Partition function of an Ising spin glass on a 2×5 grid with both diagonals

Spins σ = ±1 on sites a to j have H = −ΣJσσ′ over 21 bonds.
J = 1: ab, af, ag, bc, bf, bg, bh, cd, cg, ch, ci, dh, dj, ei, ej, fg, gh, ij
J = −1: de, di, hi
Bound ln Z at kT = 1.

Bounds are rounded outwards (lower ones down, upper ones up), and the gaps between them come from the printed numbers.

As a trial state, keep only the tree ag, bc, bg, bh, dh, di, ei, ej, fg. Correlations multiply along it, with t = tanh(1) = 0.7616, so the other bonds' J⟨σσ⟩ are: ab via g, t²; af via g, t²; bf via g, t²; cd via bh, t³; cg via b, t²; ch via b, t²; ci via bhd, −t⁴; de via i, t²; dj via ie, −t³; gh via b, t²; hi via d, t²; ij via e, t². Gibbs–Bogoliubov adds (9t² − t⁴)/T to 10 ln 2 + 9 ln cosh(1), so ln Z ≥ 15.719. Retuning the tree's correlations gives 17.951, with bg moving most, to over 0.9999.

If a random tree contains each bond with probability ρ, then H is the mean of tree models with couplings J/ρ, and convexity bounds ln Z from above. With the three trees
ab, ag, bc, bf, bh, de, dj, ei, hi
ab, bc, ch, ci, dh, ei, fg, gh, ij
af, bg, cd, cg, di, ej, fg, gh, ij
equally likely, ln Z ≤ 10 ln 2 + 4 ln cosh(3/2) + 5 ln cosh(3) ≤ 21.900. Over all 27,648 spanning trees, ρ is the effective resistance: 1/3 on bg, ch, di; 5/12 on bc, bh, cd, cg, ci, dh, gh, hi; 11/24 on ab, ag, bf, de, dj, ei, fg, ij; 1/2 on af, ej. That gives 21.788.

Any n sites can hold Σρ ≤ n − 1, and within that limit the best ρ evens out |J|/ρ. The densest part is the whole graph, with Σ|J| = 21 for nine tree bonds. So ln Z ≤ 10 ln 2 + 9 ln cosh(7/3) ≤ 21.778, whatever the signs.

Splitting Z by the relative signs of some spins merges them into one, which feels the sum of their fields. Each line bounds one branch's ln Z with its own best ρ, after any constant ΣJσσ′/T among the merged spins.
d = i: field 2c + 2j; −1 + 9 ln 2 + 5 ln cosh(11/5) + 2 ln cosh(2) + ln cosh(1) ≤ 15.918
d = −i: field −2e + 2h; 1 + 9 ln 2 + 5 ln cosh(11/5) + 2 ln cosh(2) + ln cosh(1) ≤ 17.918
d = i = e: field 2c + 3j; −1 + 8 ln 2 + ln cosh(3) + 5 ln cosh(11/5) + ln cosh(2) ≤ 15.7748
d = i = −e: field 2c + j; −1 + 8 ln 2 + 5 ln cosh(11/5) + ln cosh(2) + ln cosh(1) ≤ 13.8993
d = −i = e: field 2h + j; −1 + 8 ln 2 + 5 ln cosh(11/5) + ln cosh(2) + ln cosh(1) ≤ 13.8993
d = −i = −e: field 2h − j; 3 + 8 ln 2 + 5 ln cosh(11/5) + ln cosh(2) + ln cosh(1) ≤ 17.8993
d = i = e = j: field 2c; 2 + 7 ln 2 + 5 ln cosh(11/5) + ln cosh(2) ≤ 15.7724
d = i = e = −j: field 2c; −4 + 7 ln 2 + 5 ln cosh(11/5) + ln cosh(2) ≤ 9.7724
d = i = −e = j: field 2c; 7 ln 2 + 5 ln cosh(11/5) + ln cosh(2) ≤ 13.7724
d = i = −e = −j: field 2c; −2 + 7 ln 2 + 5 ln cosh(11/5) + ln cosh(2) ≤ 11.7724
d = −i = e = j: field 2h; 7 ln 2 + 5 ln cosh(11/5) + ln cosh(2) ≤ 13.7724
d = −i = e = −j: field 2h; −2 + 7 ln 2 + 5 ln cosh(11/5) + ln cosh(2) ≤ 11.7724
d = −i = −e = j: field 2h; 2 + 7 ln 2 + 5 ln cosh(11/5) + ln cosh(2) ≤ 15.7724
d = −i = −e = −j: field 2h; 4 + 7 ln 2 + 5 ln cosh(11/5) + ln cosh(2) ≤ 17.7724
The table sums Z over these branches and those of further splits, giving each its own retuned tree for the lower bound. The spins are picked greedily for the upper bound, in an untimed search. Gaps are relative to ln Z − 10 ln 2, which by enumeration is 11.063.
spins merged | ln Z ≥ | ln Z ≤ | gap | time
di | 17.993 | 18.045 | 0.47% | 0.1 s
die | 17.993 | 18.045 | 0.47% | 0.1 s
diej | 17.993 | 18.045 | 0.47% | 0.3 s
diejh | 17.990 | 18.055 | 0.59% | 0.6 s
diejhb | 17.993 | 18.013 | 0.18% | 0.8 s
diejhba | 17.994 | 17.997 | 0.027% | 0.9 s

Of 16 rings of 3 bonds, cdi, chi, dej and dij are frustrated; of 24 rings of 4 bonds, bcih, cdei, cdhi, cghi, chdi, deij, dhij and diej are frustrated. Enumeration gives the levels −17 (×2), −15 (×4), −13 (×6), −11 (×16), … and ln Z = 17.994. Bethe's choice ρ = 1 gives 16.041, which the bounds already show to be too low. At other temperatures, without branching, ln Z is bounded as follows.
T | tree ≥ | exact | reweighted ≤
4 | 7.48 | 7.73 | 8.39
2 | 10.17 | 10.34 | 12.03
1/2 | 34.72 | 34.73 | 42.70
1/4 | 68.69 | 68.69 | 84.70